Sum-rule bounds on the polarizability of SCl₂

SCl₂ lies in the yz plane, with z pointing from S along the bisector of its two equal bonds. It has S–Cl = 2.07 Å and ∠ClSCl = 104°. Ĥ is the Coulomb Hamiltonian of 8 electrons (42 more are frozen) in 8 orbitals: 2a₂² 8b₂² 11a₁² 4b₁² of Hartree–Fock (RHF) in aug-cc-pVDZ, and the 4 virtual combinations spanning their coupled response to an electric field along x. Its rounded integrals define a finite-basis problem, not the continuum one. Energies are in Eh, with totals counted from E(RHF) = −1316.514 Eh. The Fock levels are 2a₂ −0.498 (100% on Cl), 8b₂ −0.478, 11a₁ −0.478, 4b₁ −0.386 (63% on S), v₁ 0.325, v₂ 0.344, v₃ 0.408 and v₄ 0.457. Percentages are uncertified weights of orbitals on sets of like atoms and, below, of vectors in excitations i → a of the RHF determinant (only the largest are listed).

ψ is the lowest of 468 ¹A₁ states (in C₂v). An excited state n, at ω above it, has strength s = |⟨n|X|ψ⟩|², where X sums the electrons' coordinates. Bound α_xx = 2Σs/ω in atomic units, from the sums m_k = Σsωᵏ, which are expectation values in ψ, and a sharp floor under ω. Bounds are rounded outwards. Widths are taken from the printed bounds; other table entries, intermediate steps and diagnostics use unrounded values.

X takes ψ into 432 excited ¹B₁ states, as 33% 4b₁ → v₂, 32% 2a₂ → v₁ and 17% 11a₁ → v₃. The lowest (97% 4b₁ → v₂) has ω ≥ Δ = 0.522. Both ψ and Δ come from an untimed diagonalization, and are then verified. The sums are m₀ = 7.29755, m₁ = 4.79063, m₂ = 3.19916 and m₃ = 2.16872. Putting every ω at Δ gives Unsöld's α_xx ≤ 2m₀/Δ = 14.595/0.522 ≈ 28.0. The mean is a₁ = m₁/m₀ = 0.65647, so by convexity α_xx ≥ 14.595/0.65647 ≈ 22.23. With the variance b₁² = m₂/m₀ − a₁² ≈ 0.00743, the worst case is a 2×2 matrix with elements a₁, b₁ and a* that has one level at Δ. That needs a* = 0.522 + 0.00743/(0.65647 − 0.522) ≈ 0.5773, so α_xx ≤ 14.595/(0.65647 − 0.00743/0.5773) ≈ 22.68. From m₃ the true element is a₂ ≈ 0.6074, and 14.595/(0.65647 − 0.00743/0.6074) ≈ 22.654 is a lower bound again. In general the sums through m_2k fix k Lanczos steps, and α_xx = 2m₀/(a₁ − b₁²/(a₂ − b₂²/…)). As the derivatives of 1/ω alternate in sign, this is too low when cut off after a_k (Gauss), and too high when closed by the a* that puts a pole at Δ (Radau):
k | a_k | b_k | a* | α_xx ≥ | ≤ | width/middle
1 | 0.6565 | 0.08622 | 0.5773 | 22.23 | 22.68 | 2.0%
2 | 0.6074 | 0.1326 | 1.106 | 22.654 | 22.667 | 0.057%
3 | 1.595 | 0.5009 | 1.035 | 22.6629 | 22.6645 | 0.0071%

The 3 steps take 0.9 ms. At k = 2, Gauss puts the rounded strengths 2.650 at 0.542 and 4.647 at 0.722, and Radau 2.051 at 0.522, 5.232 at 0.708 and 0.014 at 1.140. The uncertified spectrum's main lines are 1.92 at 0.522 (97% 4b₁ → v₂), 2.17 at 0.692 (90% 11a₁ → v₃) and 2.70 at 0.730 (92% 8b₂ → v₄). Radau's pole at Δ gives 35% of its bound, and the real level 32% of α_xx. The upper side has 21% of the unrounded slack. The oscillator strengths sum to 2m₁ = 9.58, against 8 active electrons, and Kirkwood's continuum formula 4m₀²/8 = 26.63 is no lower bound here: it exceeds the upper one.

For comparison, coupled Hartree–Fock with all electrons and all of aug-cc-pVDZ gives α_xx = 34.9 (uncertified). At a frequency ν < 0.522, 2/ω becomes 1/(ω − ν) + 1/(ω + ν). At k = 3, the ν² coefficient of α_xx lies in [58.220, 58.291], and α_xx(ν) in:
ν | k = 1 | k = 2 | k = 3
0.16 | [23.63, 24.30] | [24.252, 24.278] | [24.2692, 24.2734]
0.31 | [28.6, 30.6] | [30.31, 30.46] | [30.400, 30.435]
0.47 | [45.6, 68.8] | [61.6, 68.0] | [64.6, 67.5]

Changing S–Cl from 2.07 Å, with new orbitals:
S–Cl | Δ | m₀ | a₁ | b₁ | α_xx at k = 1 | at k = 3
1.80 Å | 0.471 | 7.037 | 0.6333 | 0.102 | [22.22, 22.93] | [22.8896, 22.8934]
2.40 Å | 0.563 | 7.560 | 0.6707 | 0.0812 | [22.54, 22.91] | [22.8959, 22.8965]

So α_xx is lower at 2.07 Å than at any other value shown.